Weighted clusters for the SU(3) Heisenberg model on the kagome lattice with bonds across the hexagons, J = (1, 1)

SU(3) spins, each with three colours, sit on the infinite kagome lattice with bonds across the hexagons. Its 2D cell has three sites (A1 to A3), and A2(0,1) is A2 shifted by (0,1) cells. Each cell's nine bonds form two symmetry classes:
class 1, J₁ = 1: A1–A2, A1–A2(0,1), A1–A3, A1–A3(−1,1), A2–A3, A2–A3(−1,0) (making a connected net)
class 2, J₂ = 1: A1–A1(1,0), A2–A2(1,−1), A3–A3(0,1) (diameters of the hexagons, making chains)
H = Σ J Pᵢⱼ counts each bond once. Pᵢⱼ swaps two sites' colours. Bound the ground-state energy per site, e.

Bounds are rounded outwards (lower ones down, upper ones up), and a tiny safety margin can shift even round values. Gaps and percentages come from the printed numbers.

Let p₁, p₂ be the means of ⟨P⟩ over each class. Then e = 2p₁ + p₂. The contents of Young diagrams with at most three rows show 4p₁ + 2p₂ ≥ −2 on a six-arm star (A1, A2, A3, A1(1,0), A1(−1,0), A2(0,1), A3(−1,1)). Multiplying by 0.5 gives e ≥ −1.0000.

Any state bounds e from above. These repeat a unit along the given cell vectors, perhaps with commuting or disjoint gates on top, so that interval arithmetic can evaluate them on the infinite lattice.
optimized unit | repeated by | e ≤
nine unentangled spins | (1,1) (1,−2) | 10⁻⁶
one 9-site cluster | (1,1) (1,−2) | −0.4930
one 9-site cluster joined by three 3-site gates | (1,1) (1,−2) | −0.6125

For Anderson's cluster bound, spread one cell's total couplings, 6 for p₁ and 3 for p₂, over the matching terms in a cluster, to make an operator W. Averaged over its symmetry copies, ⟨W⟩ = 3e in the ground state, so e ≥ λ/3 for its lowest eigenvalue λ. The weights can be tuned, and other terms added with weights that cancel over equivalent places, since neither changes that average. These are five of 36 clusters tried with tuned weights, each the best trade-off of bound and simplicity in its size range, except IV, picked as a weaker contrast:
I, a class-2 bond with three of its ten neighbours: A1, A1(1,0), A2(0,1), A2(1,0), A3
II, a square with two of its twelve neighbours: A1, A3, A3(0,1), A1(1,0), A2(1,0), A2(0,1)
III, a square with four of its twelve neighbours: A1, A3, A3(0,1), A1(1,0), A2(1,0), A2(0,1), A2, A2(1,1)
IV, a class-1 triangle with six of its twelve neighbours: A1, A2, A3, A1(0,−1), A2(1,0), A2(0,1), A3(−1,0), A1(1,−1), A3(−1,1)
V, A1 with its six neighbours and four further sites: A1, A1(1,0), A1(−1,0), A2, A3, A2(0,1), A3(−1,1), A2(1,0), A3(−1,0), A3(0,1), A2(−1,1)

The table has certified lower bounds on e, with the number of free weights in brackets. The gap is from a row's best bound to the best trial state's energy, relative to 1.6125, that state's depth below the infinite-temperature energy 1.
cluster | sites | bonds by class | equal weights | tuned weights | added pair terms | added three-site terms | gap | seconds
I | 5 | 4+2 | −1.5001 | −1.5001 (1) | −1.3334 (3) | −1.1429 (6) | 33% | 0.1
II | 6 | 6+3 | −1.0001 | none free | none free | none free | 24% | <0.1
III | 8 | 10+3 | −1.4605 | −1.0001 (3) | −1.0001 (4) | −1.0001 (7) | 24% | 0.4
IV | 9 | 12+3 | −1.5916 | −1.5078 (2) | none free | −1.5020 (4) | 55% | 0.5
V | 11 | 14+6 | −1.0887 | −0.9987 (4) | −0.9709 (9) | not run | 22% | 8
On V, tuned weights close 19% of the gap from −1.0887 and added pair terms 5.8%. The 8 sites of III beat the 9 of IV by 0.5019.

Number the sites of II from 1 to 6. Equal weights put 1 for p₁ on 1–2, 1–6, 2–5, 3–4, 3–6, 4–5; 1 for p₂ on 1–4, 2–3, 5–6. For the Young diagrams [2,2,2], [3,2,1], [3,3], [4,2], [4,1,1], W's lowest levels are −3.0000, −3.0000, −3.0000, −1.0000, 0.0000, and no other sector goes below the least of them. Interval Cholesky factorization proves W ≥ −3.0001, so e ≥ −1.0001.

The best lower bound is the table's entry for V with added pair terms, whose certificate isn't printed. So −0.9709 ≤ e ≤ −0.6125, which is 0.6125 to 0.9709 below the unentangled state's 0. Diagonalizing 9 sites with periods (1,1) (1,−2) gives an uncertified −1.0000, which the lower bound rules out for the infinite lattice.
uncertified mean | optimum of cluster V | best trial state | difference × coefficient in e
p₁ | −0.3217 | −0.2809 | 0.0816
p₂ | −0.3275 | −0.0508 | 0.2767
The last column adds up to 0.3583, which differs from cluster V's gap of 0.3584 owing to rounding.

Reusing cluster II, without added terms, at other values of J₂ gives these bounds, beside its uncertified means:
J₂ | e ≥ | p₁ | p₂
0.25 | −1.3681 | −0.76 | 0.63
0.5 | −1.2208 | −0.75 | 0.54
0.75 | −1.0972 | −0.71 | 0.44
1.25 | −1.2501 | 0.00 | −1.00
1.5 | −1.5001 | 0.00 | −1.00
2 | −2.0001 | 0.00 | −1.00